Order of two Bloch levels at M in a tetragonal lattice with space group P4/nmm

A particle in the infinite continuum has H = −∇² + V, with

V = 0.3 C₁ − 0.3 C₂ + 0.3 C₃
C₁ = cos z
C₂ = sin x sin z + sin y sin z
C₃ = sin x sin y

The coordinates are the phases bᵢ·r of the cell's reciprocal basis, so ∇² = ∂x² + ∂y² + 0.25∂z², with energies in units of ħ²b₁²/2m. Reciprocal vectors G = (h, j, l) have integer entries, and |G|² = h² + j² + 0.25l².

At Bloch vector k = (1/2, 1/2, 0), sector A is even under (x, y, z) → (−y + π, −x + π, z), and odd under (−x + π, y, z). Sector B is odd under (x, −y + π, z) and (−y, x + π, −z). Bound their lowest levels, E_A and E_B, and Δ = E_B − E_A.

Bounds are rounded outwards (lower ones down, upper ones up). Percentages, and bounds on Δ for this V, come from the printed numbers.

Term by term V ≥ −(0.3×1 + 0.3×2 + 0.3×1) = −1.2, and subdividing the cell proves V ≥ v = −0.601.

Sector A has symmetrized waves of kinetic energy 0.5, 0.75, 0.75, …, of which ten are needed.

function | kinetic energy t | mean square
f₁ = sin(x/2 + y/2) − cos(x/2 − y/2) | 0.5 | 1
f₂ = sin(x/2 + y/2) sin z − cos(x/2 − y/2) sin z | 0.75 | 1/2
f₃ = sin(x/2 + y/2) cos z − cos(x/2 − y/2) cos z | 0.75 | 1/2
f₄ = sin(x/2 + y/2) sin 2z − cos(x/2 − y/2) sin 2z | 1.5 | 1/2
f₅ = sin(x/2 + y/2) cos 2z − cos(x/2 − y/2) cos 2z | 1.5 | 1/2
f₆ = cos(3x/2 + y/2) + sin(3x/2 − y/2) + cos(x/2 + 3y/2) − sin(x/2 − 3y/2) | 2.5 | 2
f₇ = [cos(3x/2 + y/2) + sin(3x/2 − y/2) + cos(x/2 + 3y/2) − sin(x/2 − 3y/2)] sin z | 2.75 | 1
f₈ = [cos(3x/2 + y/2) + sin(3x/2 − y/2) + cos(x/2 + 3y/2) − sin(x/2 − 3y/2)] cos 2z | 3.5 | 1
f₉ = sin(3x/2 + 3y/2) + cos(3x/2 − 3y/2) | 4.5 | 1
f₁₀ = sin(3x/2 + 3y/2) sin z + cos(3x/2 − 3y/2) sin z | 4.75 | 1/2

C₁f₁ = f₃
C₂f₁ = −f₂ − (1/2) f₇
C₃f₁ = (1/4) f₁ + (1/4) f₆ − (1/4) f₉
Vf₁ = 0.075 f₁ + 0.3 f₂ + 0.3 f₃ + 0.075 f₆ + 0.15 f₇ − 0.075 f₉
C₁f₂ = (1/2) f₄
C₂f₂ = −(1/2) f₁ + (1/2) f₅ − (1/4) f₆ + (1/4) f₈
C₃f₂ = (1/4) f₂ + (1/4) f₇ − (1/4) f₁₀
Vf₂ = 0.15 f₁ + 0.075 f₂ + 0.15 f₄ − 0.15 f₅ + 0.075 f₆ + 0.075 f₇ − 0.075 f₈ − 0.075 f₁₀

So f₁ has energy θ = 0.5 + 0.075 = 0.575, and squared couplings (after normalization) w₂ = 0.3²/2 = 0.045, w₃ = 0.3²/2 = 0.045, w₆ = 0.075²×2 = 0.01125, w₇ = 0.15² = 0.0225 and w₉ = 0.075² = 0.005625. Orthogonal to f₁ and f₂, H ≥ t + v ≥ 0.75 − 0.601 = 0.149. So E = 0.049 is a lower bound if the Schur complement of H − E on f₁ and f₂ is nonnegative. Each other function lowers that by at most the product of its couplings over t + v − E, which leaves [[a, b], [b, c]], with
a = 0.526 − 0.045/0.1 − 0.01125/1.85 − 0.0225/2.1 − 0.005625/3.85 ≥ 0.0577
c = 0.388 − 0.0225/0.85 − 0.01125/1.85 − 0.005625/2.1 − 0.005625/2.85 − 0.0028125/4.1 ≥ 0.3501
|b| = |0.15 − 0.01125/1.85 − 0.01125/2.1| ≤ 0.1386
As a > 0 and ac ≥ b², E_A ≥ 0.049. From above, f₁ + u f₂ has energy (0.575 + 0.3 u + 0.4125 u²)/(1 + 0.5 u²), and u = −0.81 gives E_A ≤ 0.454.

Sector B starts at t = 0.5, 0.75, 1.5, …, of which nine are needed.

function | t | mean square
g₁ = cos(x/2 + y/2) + sin(x/2 − y/2) | 0.5 | 1
g₂ = cos(x/2 + y/2) cos z + sin(x/2 − y/2) cos z | 0.75 | 1/2
g₃ = cos(x/2 + y/2) cos 2z + sin(x/2 − y/2) cos 2z | 1.5 | 1/2
g₄ = sin(3x/2 + y/2) − cos(3x/2 − y/2) − sin(x/2 + 3y/2) − cos(x/2 − 3y/2) | 2.5 | 2
g₅ = [sin(3x/2 + y/2) − cos(3x/2 − y/2) + sin(x/2 + 3y/2) + cos(x/2 − 3y/2)] sin z | 2.75 | 1
g₆ = [sin(3x/2 + y/2) − cos(3x/2 − y/2) − sin(x/2 + 3y/2) − cos(x/2 − 3y/2)] cos z | 2.75 | 1
g₇ = [sin(3x/2 + y/2) − cos(3x/2 − y/2) + sin(x/2 + 3y/2) + cos(x/2 − 3y/2)] sin 2z | 3.5 | 1
g₈ = cos(3x/2 + 3y/2) − sin(3x/2 − 3y/2) | 4.5 | 1
g₉ = cos(3x/2 + 3y/2) cos z − sin(3x/2 − 3y/2) cos z | 4.75 | 1/2

C₁g₁ = g₂
C₂g₁ = (1/2) g₅
C₃g₁ = −(1/4) g₁ − (1/4) g₄ − (1/4) g₈
Vg₁ = −0.075 g₁ + 0.3 g₂ − 0.075 g₄ − 0.15 g₅ − 0.075 g₈
C₁g₂ = (1/2) g₁ + (1/2) g₃
C₂g₂ = (1/4) g₇
C₃g₂ = −(1/4) g₂ − (1/4) g₆ − (1/4) g₉
Vg₂ = 0.15 g₁ − 0.075 g₂ + 0.15 g₃ − 0.075 g₆ − 0.075 g₇ − 0.075 g₉

Here θ = 0.5 − 0.075 = 0.425, and w₂ = 0.3²/2 = 0.045, w₄ = 0.075²×2 = 0.01125, w₅ = 0.15² = 0.0225 and w₈ = 0.075² = 0.005625. Keeping g₁ and g₂, with E = 0.276 below 1.5 − 0.601:
a = 0.149 − 0.01125/1.623 − 0.0225/1.873 − 0.005625/3.623 ≥ 0.1285
c = 0.1995 − 0.01125/0.623 − 0.005625/1.873 − 0.005625/2.623 − 0.0028125/3.873 ≥ 0.1755
b = 0.15
As a > 0 and ac ≥ b², E_B ≥ 0.276. From above, g₁ + u g₂ has energy (0.425 + 0.3 u + 0.3375 u²)/(1 + 0.5 u²), and u = −0.81 gives E_B ≤ 0.304.

So far −0.178 ≤ Δ ≤ 0.255, which leaves the order open. Now let P project on a sector's n functions of least kinetic energy, listed above or not. Ritz's upper bound ignores the rest. Schur's lower bound keeps the couplings to them, but lowers V to −0.601 among them. Aronszajn's lowers W = V + 0.601 ≥ 0 to WP(PWP)⁻¹PW, and also bounds the second level, which Temple's inequality needs.

sector | n | Ritz (upper) | Schur | Aronszajn | Temple | (upper − best lower)/splitting | time
A | 1 | 0.58 | −0.01 | 0.09 | no bound | 682% | 6 ms
A | 3 | 0.376 | 0.340 | 0.344 | 0.262 | 45% | 5 ms
A | 10 | 0.3597 | 0.3567 | 0.3568 | 0.3372 | 4.0% | 6 ms
A | 24 | 0.3572483 | 0.3572409 | 0.3572410 | 0.3571191 | 0.010% | 7 ms
A | 53 | 0.35724173 | 0.35724158 | 0.35724159 | 0.35723768 | 0.00019% | 11 ms
B | 1 | 0.43 | 0.02 | 0.09 | −0.34 | 473% | 5 ms
B | 3 | 0.299 | 0.281 | 0.282 | 0.221 | 24% | 5 ms
B | 7 | 0.2877 | 0.2849 | 0.2850 | 0.2693 | 3.8% | 5 ms
B | 18 | 0.285421 | 0.285397 | 0.285397 | 0.285099 | 0.033% | 6 ms
B | 40 | 0.28539979 | 0.28539964 | 0.28539964 | 0.28539624 | 0.00021% | 8 ms

Hence −0.07184209 ≤ Δ ≤ −0.07184180, and B is lower. Among all the levels at this k (uncertified), E_A is shared by bands 3 and 4 and E_B is shared by bands 1 and 2.

First-order perturbation theory gives Δ = −0.15. Second order gives 0.575 − 0.09/0.25 − 0.01125/2 − 0.0225/2.25 − 0.005625/4 ≈ 0.198 for A, which is provably too low, by about 222% of |Δ|. For B it gives 0.425 − 0.045/0.25 − 0.01125/2 − 0.0225/2.25 − 0.005625/4 ≈ 0.228, which is provably too low, by about 80% of |Δ|.

With λV in place of V, the two unrounded second-order sums predict Δ ≈ −0.15 λ + 0.18 λ².

λ | predicted | certified Δ
−1 | 0.330 | [0.247, 0.248]
0.25 | −0.0263 | [−0.0277, −0.0276]
0.5 | −0.0300 | [−0.0442, −0.0441]
1 | 0.0300 | [−0.0719, −0.0718]
2 | 0.420 | [−0.132, −0.131]
4 | 2.28 | [−0.271, −0.270]